The transverse-field Ising model on a polyhedron of 8 triangles and 4 quadrilaterals, at Γ = 1.5

With Pauli matrices on 10 sites, H = C − Γ Σ Xᵢ and C = Σ J ZᵢZⱼ over 20 bonds:
J = 1 on the path 1–2–…–10, 1–3, 1–10, 2–4, 2–5, 3–9, 4–7, 4–9, 5–10, 6–8, 6–10, 8–10
Bound the lowest energy E₀.

Bounds are rounded outwards (lower ones down, upper ones up), and the values g(b) are rounded down before they are summed. Errors come from the printed bounds.

C is least, −8, in 50 configurations, such as {1,5,7,9} down, which frustrates 2–3, 2–4, 3–4, 6–8, 6–10, 8–10. So −8 − 10×1.5 = −23 ≤ E₀ ≤ −15, the energy with every X = 1. Give each site half of its bonds' energy, of size at most ½Σ|J|. Xᵢ anticommutes with that, so E₀ ≥ −2×√(1.5² + 1.5²) − 6×√(1.5² + 2²) − 2×√(1.5² + 2.5²) ≥ −25.074. That ignores frustration. Sharing out only 0.3C, and bounding the rest by C's minimum, E₀ ≥ −0.7×8 − 2×√(1.5² + 0.45²) − 6×√(1.5² + 0.6²) − 2×√(1.5² + 0.75²) ≥ −21.780.

No off-diagonal element is positive, so E₀ ≥ min Hψ/ψ over configurations, for any ψ > 0 (Barta). Take ψ = r^(C/2) with r = 0.79. If flipping site i raises C by 2bᵢ, then Hψ/ψ = Σ g(bᵢ) with g(b) = −b/2 − 1.5×0.79ᵇ, which is at least −2.962 at b = 5, −2.585 at 4, −2.24 at 3, −1.937 at 2, −1.685 at 1, −1.5 at 0, −1.399 at −1, −1.404 at −2, −1.543 at −3, −1.852 at −4, −2.375 at −5. The worst configuration at each value of C:
C | configurations | down spins of the worst | Hψ/ψ
−8 | 50 | {1,5,7,9} | 2g(4) + 2g(3) + 2g(1) + 4g(0) ≥ −19.02
−6 | 80 | {1,5,6,9} | g(4) + 2g(3) + 2g(2) + 3g(0) + 2g(−1) ≥ −18.237
−4 | 120 | {1,4,6} | g(5) + g(4) + g(3) + g(1) + 3g(0) + g(−1) + 2g(−2) ≥ −18.179
−2 | 212 | {3,5,7} | 2g(4) + g(3) + g(1) + 2g(0) + g(−1) + 2g(−2) + g(−3) ≥ −17.845
0 | 180 | {1,5,7} | g(4) + 2g(3) + 2g(0) + 2g(−1) + 2g(−2) + g(−4) ≥ −17.523
2 | 128 | {2,3,7} | g(3) + 2g(2) + 2g(1) + 4g(−2) + g(−5) ≥ −17.475
4 | 122 | {1,4} | g(5) + g(3) + 2g(0) + g(−1) + 2g(−2) + g(−3) + 2g(−4) ≥ −17.656
6 | 72 | {1,6} | g(4) + g(3) + 2g(−1) + 4g(−2) + g(−4) + g(−5) ≥ −17.466
8 | 26 | {2,3} | 2g(2) + g(1) + g(−1) + 2g(−2) + g(−3) + 2g(−4) + g(−5) ≥ −17.388
10 | 16 | {4} | g(5) + g(−1) + 4g(−2) + g(−3) + 2g(−4) + g(−5) ≥ −17.599
12 | 12 | {2} | g(4) + g(−1) + 2g(−2) + 2g(−3) + 3g(−4) + g(−5) ≥ −17.809
14 | 4 | {1} | g(3) + 2g(−2) + 2g(−3) + 4g(−4) + g(−5) ≥ −17.917
20 | 2 | {} | 2g(−3) + 6g(−4) + 2g(−5) ≥ −18.948
So Barta's bound is E₀ ≥ −19.02.

The eigenvector certifies −17.60120 ≤ E₀ ≤ −17.60119. It has mean X ≈ 0.86, and weight ≈ 0.32 on the 50 minima of C. Optimized Barta and Rayleigh bounds, with sizes counted after symmetry, and errors from that upper end relative to the 2.60119 that it gains below −15:
  log ψ ∝ C (1 parameter): −19.013 (54%) and −17.526 (2.9%)
  a weight per bond (6 parameters): −18.659 (41%) and −17.549 (2.0%)
  + ZᵢZⱼ at distance 2 (14 parameters): −17.952 (13%) and −17.5959 (0.20%)
  + all ZᵢZⱼ (16 parameters): −17.839 (9.1%) and −17.5988 (0.092%)
  + any function of each bᵢ (24 parameters, 0.1 s): −17.692 (3.5%) and −17.6006 (0.023%)
Minimizing ⟨H⟩ subject only to ⟨O†O⟩ ≥ 0 needs no enumeration. It gives −17.903 (12%; 52 moments) with O spanned by 1 and single Paulis, −17.903 (12%; 131 moments) with bond ZZ too and −17.620 (0.72%; 933 moments, 1 s) with all bond strings.

The two simple lower bounds at other fields, each retuned, with wC shared out among the sites and the rest bounded by C's minimum:
Γ | w | anticommutation ≥ | r | Barta ≥ | E₀ ≤
0.25 | 0.05 | −10.30 | 0.55 | −9.41 | −8.92
1 | 0.2 | −17.19 | 0.736 | −14.86 | −13.51
3 | 0.65 | −35.55 | 0.87 | −32.61 | −31.44
10 | 1 | −102.03 | 0.9537 | −100.97 | −100.47